HeH²⁺ in a hard spheroid

Let r₁ and r₂ be the distances from z = −1.5 and z = 1.5 on the axis. An electron is kept to r₁ + r₂ < 4.5, with ψ = 0 on the boundary and H = −½∇² − 1/r₁ − 2/r₂, in atomic units. Enclose E, the lowest level with L_z = 0, in the 3D continuum.

Bounds are rounded outwards (lower ones down, upper ones up), as are the least and greatest ratios before they are added. Gaps come from the printed numbers.

Removing the wall and merging the charges gives E ≥ −9/2.

With ξ, η = (r₁ ± r₂)/3 and ψ = f(ξ)g(η), 2r₁r₂(H − ε)ψ/ψ = α(ξ) + β(η), where
  αf = (1 − ξ²)f″ − 2ξf′ − (4.5εξ² + 9ξ)f,
  βg = (η² − 1)g″ + 2ηg′ + (4.5εη² − 3η)g.
For positive f and g that vanish at the wall, min α + min β ≥ 0 proves E ≥ ε, and max α + max β ≤ 0 proves E ≤ ε, since (H − ε)ψ/ψ then has one sign (Barta). Put ξ = 1 + ½t in f and η = 1 − 2t in g, with derivatives in t from now on. When a quotient's numerator and denominator are expanded in t^j(1 − t)^(n − j), it is a weighted mean of the ratios of their coefficients.

At ε = −2:
  αf = −(4t + t²)f″ − (4 + 2t)f′ + (4.5t + 2.25t²)f, and a finite α needs f″(1) = −(6/5)f′(1),
  f = (1 − t)(10 − 8t + 4t² − t³) = 10 − 18t + 12t² − 5t³ + t⁴,
  α = (72 − 39t + 10.5t² + 20t³ + 4.5t⁴ − 2.25t⁵)/(10 − 8t + 4t² − t³),
  with ratios 72/10 ≈ 7.200, 321/42 ≈ 7.643, 574.5/72 ≈ 7.979, 537.5/63 ≈ 8.532, 280/28 ≈ 10.000, 65.75/5 ≈ 13.150.
  βg = −(t − t²)g″ − (1 − 2t)g′ − (12 − 42t + 36t²)g,
  g = 52 − 252t + 581t² − 812t³ + 734t⁴ − 423t⁵ + 142t⁶ − 21t⁷,
  β = (−372 + 2380t − 8634t² + 21730t³ − 38573t⁴ + 47334t⁵ − 38901t⁶ + 20268t⁷ − 5994t⁸ + 756t⁹)/(52 − 252t + 581t² − 812t³ + 734t⁴ − 423t⁵ + 142t⁶ − 21t⁷),
  with ratios −372/52 ≈ −7.154, −968/216 ≈ −4.481, −2986/437 ≈ −6.833, −3316/567 ≈ −5.848, −3099/503 ≈ −6.161, −2043/314 ≈ −6.506, −853/141 ≈ −6.050, −277/44 ≈ −6.295, −56/9 ≈ −6.222, −6/1 ≈ −6.000.
Since 7.20 − 7.16 > 0, E ≥ −2.

At ε = −1.1:
  αf = −(4t + t²)f″ − (4 + 2t)f′ − (4.05 − 0.45t − 1.2375t²)f,
  f = (1 − t)(10 − 7t + 2t²) = 10 − 17t + 9t² − 2t³,
  α = (27.5 − 9.15t − 22.875t² − 7.7625t³ + 2.475t⁴)/(10 − 7t + 2t²),
  with ratios 27.5/10 ≈ 2.750, 100.85/33 ≈ 3.056, 114.675/41 ≈ 2.797, 29.0375/23 ≈ 1.263, −9.8125/5 ≈ −1.963.
  βg = −(t − t²)g″ − (1 − 2t)g′ − (7.95 − 25.8t + 19.8t²)g,
  g = 31 − 118t + 216t² − 240t³ + 171t⁴ − 76t⁵ + 19t⁶ − 2t⁷,
  β = (−128.45 + 637.9t − 1919.4t² + 4201.2t³ − 6508.25t⁴ + 6804t⁵ − 4601.65t⁶ + 1898.9t⁷ − 427.8t⁸ + 39.6t⁹)/(31 − 118t + 216t² − 240t³ + 171t⁴ − 76t⁵ + 19t⁶ − 2t⁷),
  with ratios −128.45/31 ≈ −4.144, −518.15/161 ≈ −3.218, −1440.4/388 ≈ −3.712, −2163.2/572 ≈ −3.782, −2070.75/565 ≈ −3.665, −1429.95/385 ≈ −3.714, −690.55/181 ≈ −3.815, −216.95/57 ≈ −3.806, −41.65/11 ≈ −3.786, −3.95/1 ≈ −3.950.
Since 3.06 − 3.21 < 0, E ≤ −1.1.

Polynomials fitted to flatten α and β do better, and are checked exactly. Numerical solutions guide the fits and each ε. The ranges are taken at ε ≈ E, and gaps are relative to the free level's binding 2 for charge 2. Degrees 2 and 3 gave no enclosure.
degree | range of α | range of β | lower | upper | relative gap | seconds
4 | 0.16 | 1.8 | −2.7 | −1.1 | 0.80 | 0.2
6 | 4.9e-4 | 0.14 | −1.584 | −1.517 | 0.034 | 0.2
8 | 9.5e-7 | 0.0050 | −1.5408 | −1.5387 | 0.0011 | 0.2
11 | 5.7e-10 | 1.4e-5 | −1.5395812 | −1.5395756 | 2.8e-6 | 0.2
15 | 2.2e-14 | 1.5e-9 | −1.53957821972 | −1.53957821910 | 3.1e-10 | 0.3
α and β approach the separation constants 5.121 and −5.121 (uncertified).

Varying the wall's ξ:
wall's ξ | lower | upper
1.35 | −0.5941 | −0.5940
1.5 | −1.5396 | −1.5395
1.7 | −2.0464 | −2.0463
1.9 | −2.2280 | −2.2279